Local-energy lower bounds in the singlet M = 0⁺ sector of charges −1, −1, +3 with masses 1, 1, 8 in a plane

Particles 1, 2 and 3 have charges −1, −1, +3 and masses 1, 1, 8, and move in a continuous plane, with 1/r potentials. The first two are identical, with spin ½. With ħ = 1,
H = p₁²/2 + p₂²/2 + p₃²/16 − 3/r₁ − 3/r₂ + 1/r₁₂,
where r₁ and r₂ are measured from particle 3 and p₃ = −p₁ − p₂.
The singlet M = 0⁺ sector has angular momentum 0, even parity under reflection and symmetry in the positions of 1 and 2. Its continuum starts at E∞ = −16, the 1s energy of the pair (1, 3), whose reduced mass is 8/9. Bound the bottom E₁ of its spectrum from below without knowing any higher level, with gaps relative to the binding energy B = E∞ − E₁.

Bounds and the final range are rounded outwards (lower ends down, upper ends up). Gaps come from the printed numbers.

Barta's inequality. Take φ = exp(−S), which needn't be normalizable. Writing ψ = φf gives ⟨H⟩ = ∫ |φ|² Σᵢ|∇ᵢf|²/(2mᵢ) + ⟨Hφ/φ⟩, so E₁ is at least the infimum of the local energy Hφ/φ = V + Σᵢ(ΔᵢS − |∇ᵢS|²)/(2mᵢ). The poles of the potential V cancel if S's slope in each distance is exactly that pair's reduced mass times its attraction, divided by ½ (in a plane), here (8/9) × 3/0.5 and −0.5 × 1/0.5. That gives S₀ = (16/3)r₁ + (16/3)r₂ − r₁₂ and, with θᵢ the angle at particle i,
Hφ/φ = −33 + (16/3) cos θ₁ + (16/3) cos θ₂ − (32/9) cos θ₃.
This is least on a straight line, since a stationary triangle would need all three cosines' coefficients to share a strict sign. With particle 1, 2 or 3 in the middle it is −329/9, −329/9 or −169/9, so E₁ ≥ −329/9. Dropping the repulsion and p₃² gives −36, which is better. From above, 145 Hylleraas terms give E₁ ≤ −26.2178, which sets the scale B ≈ 10.22.

Cubic corrections. Take S = S₀ + P/(ℓ² + r₁² + r₂²) with ℓ = 0.5, where the cubic P leaves those slopes unchanged wherever two particles meet. Hφ/φ is concave in P, so the best P solves a convex problem. Its terms were dropped one at a time, always the one least missed on a sample of triangles. The table admits them in the reverse order, and gives the best bound so far:
term added | E₁ ≥ | gap/B
r₁₂² | −329/9 | 1.0
(r₁³ + r₂³) | −31.79 | 0.55
(r₁ + r₂)(r₁r₂ − r₁₂²) | −30.51 | 0.42
r₁₂³ | −30.48 | 0.42
[r₁r₂(r₁ + r₂ − r₁₂) + r₁₂(r₁² + r₂²)/2] | −29.82 | 0.35
(r₁² + r₂²) | −29.78 | 0.35
With all the terms, ℓ = 0.04 gives −32.41, ℓ = 0.09 gives −31.35, ℓ = 0.2 gives −30.31 and ℓ = 1 gives −30.4.

Certificates. Clearing denominators turns Hφ/φ − E into a polynomial of degree 11, and its Bernstein coefficients are checked to be nonnegative on boxes of size and shape that cover all triangles, however large. With P's coefficients rounded, which can cost a little,
P = 0.59r₁₂² − 1.8(r₁³ + r₂³) proves E₁ ≥ −31.85;
P = 0.49r₁₂² − 0.82(r₁³ + r₂³) − 0.22(r₁ + r₂)(r₁r₂ − r₁₂²) proves E₁ ≥ −30.61;
P = 0.072(r₁² + r₂²) + 0.47r₁₂² − 1.5(r₁³ + r₂³) − 0.57r₁₂³ − 0.8(r₁ + r₂)(r₁r₂ − r₁₂²) + 1.1[r₁r₂(r₁ + r₂ − r₁₂) + r₁₂(r₁² + r₂²)/2] proves E₁ ≥ −29.82. On a few triangles, the local energy of S₀ compares as follows with that for the last P, whose three parts use the unrounded slopes:
r₁, r₂, r₁₂ | Hφ/φ for S₀ | S's three slopes | V | terms linear in S | quadratic term | Hφ/φ
0.2, 0.4, 0.2 | −36.6 | 5.27, 4.33, −0.259 | −17.50 | 19.94 | −29.29 | −26.85
0.2, 1, 0.8 | −36.6 | 5.50, 3.55, 0.198 | −16.8 | 17.9 | −26.2 | −25.1
0.2, 1, 1.2 | −18.8 | 5.58, 3.61, 0.0245 | −17.167 | 17.523 | −22.587 | −22.231
0.6, 0.8, 1 | −25.5 | 4.78, 4.03, 0.194 | −7.75 | 5.22 | −23.20 | −25.73
0.8, 1, 0.2 | −36.6 | 5.01, 4.34, −0.620 | −1.750 | 3.117 | −28.264 | −26.897
1.2, 1.6, 2 | −25.5 | 4.90, 4.08, −0.0381 | −3.875 | 2.441 | −22.605 | −24.039

What holds the cubic bound down at ℓ = 0.5. The dual optimum (uncertified) is a distribution over the triangles where Hφ/φ is least, here with r₁ ≤ r₂. Each row merges nearby triangles and shows the heaviest:
weight | r₁, r₂, r₁₂
42% | 0.273, 0.273, 0.492
25% | ≈ 0, 0.203, 0.203 (flat)
18% | 0.105, 0.105, ≈ 0 (flat)
15% | infinitely large, as 0.16 : 1.00 : 0.84 (flat)
< 1% | all others

Higher degrees. Take S = S₀ + P/(ℓ² + r₁² + r₂²)ⁿ, with P of degree 2n + 1 and ℓ from a coarse scan:
n | coefficients | ℓ | E₁ ≥ | gap/B | seconds
1 | 6 | 0.5 | −29.78 | 0.35 | 0.5
2 | 23 | 0.3 | −26.918 | 0.069 | 0.9
3 | 55 | 0.2 | −26.388 | 0.017 | 4
4 | 106 | 0.1 | −26.2993 | 0.0080 | 30
So −26.2993 ≤ E₁ ≤ −26.2178. The binding energy lies between 10.2178 and 10.2993.